Three-spin clusters in a Heisenberg magnet on an infinite strip of fused hexagons

Site i has spin sᵢ and spin vector Sᵢ (ħ = 1). H is the sum of h over all shifts of the site numbers by multiples of 4. Enclose the ground-state energy per cell, e₀, for
  (a) h = S₁·S₂ + S₁·S₃ + 3S₂·S₄ + 3S₃·S₅ + 3S₄·S₆, with all spins 1/2
  (b) h = 6S₁·S₂ + S₁·S₃ + S₂·S₄ + 6S₃·S₅ + 2S₄·S₆, with all spins 1/2
  (c) h = 2S₁·S₂ + 4S₁·S₃ + 4S₂·S₄ + S₃·S₅ + S₄·S₆, with all spins 1/2

Bounds are rounded outwards (lower ones down, upper ones up). Percentages come from the rounded numbers as printed.

(a) Giving each term its own lowest eigenvalue, e₀ ≥ −33/4. On the doublets of three spins ½, the swaps 2Sᵢ·Sⱼ + ½ act as reflections in mirrors 60° apart. So a cluster with couplings u, v, w has the levels −(u + v + w)/4 ± R/2, with R² = u² + v² + w² − uv − uw − vw, and a quartet at (u + v + w)/4. Translates of a term count as the same term. Split h into these parts:
  S₁·S₃ + (3/2)S₃·S₅ has R² = 1 + 9/4 − 3/2 = 7/4, minimum −5/8 − √7/4
  3S₂·S₄ + 3S₄·S₆ has R² = 9 + 9 − 9 = 9, minimum −3
  (3/2)S₃·S₅ + S₅·S₆ has R² = 9/4 + 1 − 3/2 = 7/4, minimum −5/8 − √7/4
The shared terms add up: 3/2 + 3/2 = 3 for S₃·S₅. So e₀ ≥ −17/4 − √7/2 ≥ −5.5729.

For an upper bound, take the state, repeated every four sites, with
  the singlets S₂·S₄ = S₃·S₅ = −3/4
A bond between separate factors of the state gives ⟨Sᵢᶻ⟩⟨Sⱼᶻ⟩. This gives ⟨h⟩ = 3·(−3/4) + 3·(−3/4) = −9/2 = −4.5.

Hence −5.5729 ≤ e₀ ≤ −4.5, a gap of 24% of the trial energy's depth below the spectrum's mean (at 0). A ring of 12 sites gives −5.128 (uncertified).

(b) Term by term, e₀ ≥ −12. Split h into these parts:
  S₁·S₃ + S₃·S₅ has R² = 1 + 1 − 1 = 1, minimum −1
  S₂·S₄ + S₄·S₆ has R² = 1, minimum −1
  5S₃·S₅ + 5S₅·S₆ has R² = 25 + 25 − 25 = 25, minimum −5
  S₄·S₆ + S₅·S₆ has R² = 1, minimum −1
Here 1 + 5 = 6 for S₃·S₅; 1 + 1 = 2 for S₄·S₆; 5 + 1 = 6 for S₁·S₂. So e₀ ≥ −8.

For an upper bound, take the state, repeated every four sites, with
  S₃ + S₆ (spin 1) and S₄ + S₅ (spin 1) coupled to spin 0, with scalar product −2
In a group of sites at its largest spin p, Sᵢ acts as sᵢ/p times the group's spin, and an inner bond gives sᵢsⱼ. This gives ⟨h⟩ = 6·(−1/2) + 6·(−1/2) + 2·(−1/2) = −7.

Hence −8 ≤ e₀ ≤ −7, a gap of 14% of the trial energy's depth below the spectrum's mean (at 0). A ring of 12 sites gives −7.218.

(c) Term by term, e₀ ≥ −9. Split h into these parts:
  S₁·S₂ + 2S₁·S₃ has R² = 1 + 4 − 2 = 3, minimum −3/4 − √3/2
  S₁·S₂ + 2S₂·S₄ has R² = 3, minimum −3/4 − √3/2
  2S₁·S₃ + S₃·S₅ has R² = 4 + 1 − 2 = 3, minimum −3/4 − √3/2
  2S₂·S₄ + S₄·S₆ has R² = 3, minimum −3/4 − √3/2
Here 1 + 1 = 2 for S₁·S₂; 2 + 2 = 4 for S₁·S₃, S₂·S₄. So e₀ ≥ −3 − 2√3 ≥ −6.4642.

For an upper bound, take the state, repeated every four sites, with
  the singlets S₁·S₃ = S₂·S₄ = −3/4
This gives ⟨h⟩ = 4·(−3/4) + 4·(−3/4) = −6.

Hence −6.4642 ≤ e₀ ≤ −6, a gap of 7.7% of the trial energy's depth below the spectrum's mean (at 0). A ring of 12 sites gives −6.163.